Ground-state conditions on ⟨Z⟩ for the spin-1/2 XY model in a field on the diamond-decorated square lattice, J = (1, 1), h = 2.5

Spins 1/2 with Pauli matrices X, Y, Z sit on the infinite square lattice with every bond replaced by a bonded pair of sites, each joined to both its ends. Its 2D cell has five sites (A, B1 to B4), and B1(0,−1) is B1 shifted by (0,−1) cells. Each cell's ten bonds form two symmetry classes:
class 1, J₁ = 1: A–B1, A–B1(0,−1), A–B2, A–B2(0,−1), A–B3, A–B3(1,0), A–B4, A–B4(1,0) (making a connected net)
class 2, J₂ = 1: B1–B2, B3–B4 (making dimers)
H = Σ J (XᵢXⱼ + YᵢYⱼ) − h Σ Zᵢ counts each bond once, with h = 2.5. Bound m(B), the mean of ⟨Z⟩ over the B sites, from both sides, for every periodic state that has the least energy per site, e.

Bounds and ranges are rounded outwards (lower ends down, upper ends up), and a tiny safety margin can shift even round values. Widths and percentages come from the printed numbers.

Let t₁, t₂ be the means of ⟨XX + YY⟩ over each class and m(A), m(B) those of ⟨Z⟩ over each letter's sites. Then e = 1.6 t₁ + 0.4 t₂ − 0.5 m(A) − 2m(B). Averaged over spin rotations about z, a bond has ⟨XX⟩ = ⟨YY⟩ = t/2. A ground state is stationary, ⟨[H, O]⟩ = 0 for any local O. It is also stable, ⟨P†[H, P]⟩ ≥ 0, as no local operator P can lower its energy (Bratteli–Kishimoto–Robinson). Both conditions are linear in the state, so they survive averaging over symmetries.

Call B1 site 0 and its neighbours A, A(0,1), B2 sites 1 to 3. Then
  [H, X₀]/2i = −2.5 Y₀ − Z₀Y₁ − Z₀Y₂ − Z₀Y₃
  [H, Y₀]/2i = 2.5 X₀ + Z₀X₁ + Z₀X₂ + Z₀X₃
For P = aX₀ + ibY₀, stability reads a²(2.5 m(B) − t₁ − 0.5 t₂) + 2ab(−2.5) + b²(2.5 m(B) − t₁ − 0.5 t₂) ≥ 0 for all real a and b. In particular a = ±b gives 5m(B) − 2t₁ − t₂ − 5 ≥ 0 and 5m(B) − 2t₁ − t₂ + 5 ≥ 0.
Stationarity of Y₀X₁, with equivalent strings merged and B1(0,−1) as site 4, B2(0,−1) as site 5, B3 as site 6 and B4 as site 8, is
  m(B) − m(A) − ⟨Y₀Z₁Y₃⟩ − ⟨Y₀Z₁Y₄⟩ − ⟨Y₀Z₁Y₅⟩ − 2⟨Y₀Z₁Y₆⟩ − 2⟨Y₀Z₁Y₈⟩ + ⟨Z₀X₁X₂⟩ + ⟨Z₀X₁X₃⟩ = 0.

Any state bounds e from above. These repeat a unit along the given cell vectors, perhaps with commuting or disjoint gates on top, so that interval arithmetic can evaluate them on the infinite lattice.
optimized unit | repeated by | e ≤
five unentangled spins | (1,0) (0,1) | −2.5821
five spins with 10 commuting gates exp(−iθSᶻSᶻ), one a bond, in local axes | (1,0) (0,1) | −2.6135
one 15-site cluster | (1,0) (0,3) | −2.6059
one 15-site cluster joined by three 4-site gates | (1,0) (0,3) | −2.6219

The matrix ⟨P†Q⟩ over any list of operators is positive semidefinite in every state. A ground state averaged over symmetries keeps its energy, so entries can be equated under translations and 16 point operations, and many vanish or coincide by spin symmetries and time reversal. Optimizing over the remaining entries, or moments, is a semidefinite program, whose dual certificate is verified in interval arithmetic. Lists are centred on A and B1, with 1 included, and reach is the sum of an operator's sites' distances from the centre, in bonds. This positivity uses X, Y, Z to reach 2 (39+48); H's own bond strings to reach 4 (40+46); other Pauli strings on bonds to reach 2 (84+35); products of spins two steps apart to reach 3 (252+225). Stability uses X, Y, Z to reach 3 (111+66); bond strings to reach 1 (72+27). The equations come from those short products O of two listed operators whose commutator needs no new moment. Each row minimizes and maximizes m(B), and also e where no trial energy is assumed.
row | constraints | moments | equations | m(B) | width, of the possible 2 | e | seconds for m(B)
1 | positivity, and e at most the unentangled state's | 688 | 0 | 0.708 to 0.965 | 13% | ≥ −2.6709 | 7
2 | positivity, and e at most the best trial state's | 688 | 0 | 0.749 to 0.938 | 9.5% | ≥ −2.6709 | 7
3 | positivity and stationarity, with no trial state | 688 | 7 | −1.000 to 1.000 | 100% | −2.6705 to 3.0067 | 4
4 | row 3, and stability for P on one site | 688 | 7 | 0.773 to 1.000 | 11% | −2.6705 to −2.4999 | 5
5 | row 3, and stability for sums of one-site operators | 828 | 16 | 0.774 to 0.978 | 10% | −2.6705 to −2.4999 | 7
6 | row 5, with bond strings in those sums | 1334 | 78 | 0.774 to 0.978* | 10% | −2.6705 to −2.4999* | 52
7 | row 6 without stationarity | 1334 | 0 | 0.243 to 1.000* | 38% | −2.6709 to −1.6963* | 61
8 | row 6, and e at most the best trial state's | 1334 | 78 | 0.774 to 0.938* | 8.2% | ≥ −2.6705 | 42
9 | row 8 with longer lists | 3388 | 167 | 0.774 to 0.938* | 8.2% | ≥ −2.6705 | 63

A * marks a valid bound from a solve that stopped short. A row inherits any bound of a row whose constraints it includes, where that is tighter than its own solve gave. Row 9 takes X, Y, Z to reach 5 (255+192); H's own bond strings to reach 6 (112+70); other Pauli strings on bonds to reach 4 (140+161) for positivity and X, Y, Z to reach 4 (135+162); bond strings to reach 2 (108+45) for stability. With no wavefunction at all, the conditions prove e ≤ −2.4999, which is weaker than even the unentangled state.

The rows' certificates aren't printed. Row 3 gives the best lower bound on e, and a trial state the best upper one. So −2.6705 ≤ e ≤ −2.6219, which is 0.0398 to 0.0884 below the unentangled state's −2.5821. Diagonalizing 10 sites with periods (1,1) (1,−1) gives an uncertified −2.7062, which the lower bound rules out for the infinite lattice.
The result is 0.774 ≤ m(B) ≤ 0.938, from row 8. The unentangled state has 0.903, and the best trial state has 0.871. Row 8 also bounds other symmetry-averaged means:
mean | proved range
t₁ | −0.954 to 0.123 (valid, but the solve stopped short)
t₂ | −0.303 to 0.617 (valid, but the solve stopped short)
m(A) | ≥ −0.134 (valid, but the solve stopped short)
XX on A–A(1,0) (2 steps apart) | 0.146 to 0.682 (valid, but the solve stopped short)
XX on A–B1(1,0) (3 steps apart) | −0.437 to 0.207 (valid, but the solve stopped short)
XX on A–B1(0,1) (3 steps apart) | −0.359 to 0.087 (valid, but the solve stopped short)

At other fields, row 6 needs no trial state to give:
h | m(B) | e | width of e's range, relative to its lower end
4.5 | 0.999 to 1.000 | −4.5001 to −4.4999 | 0.0044%
The rows for h = 1, 1.5, 2, 3 and 3.5 are left out, as the solver stopped short there.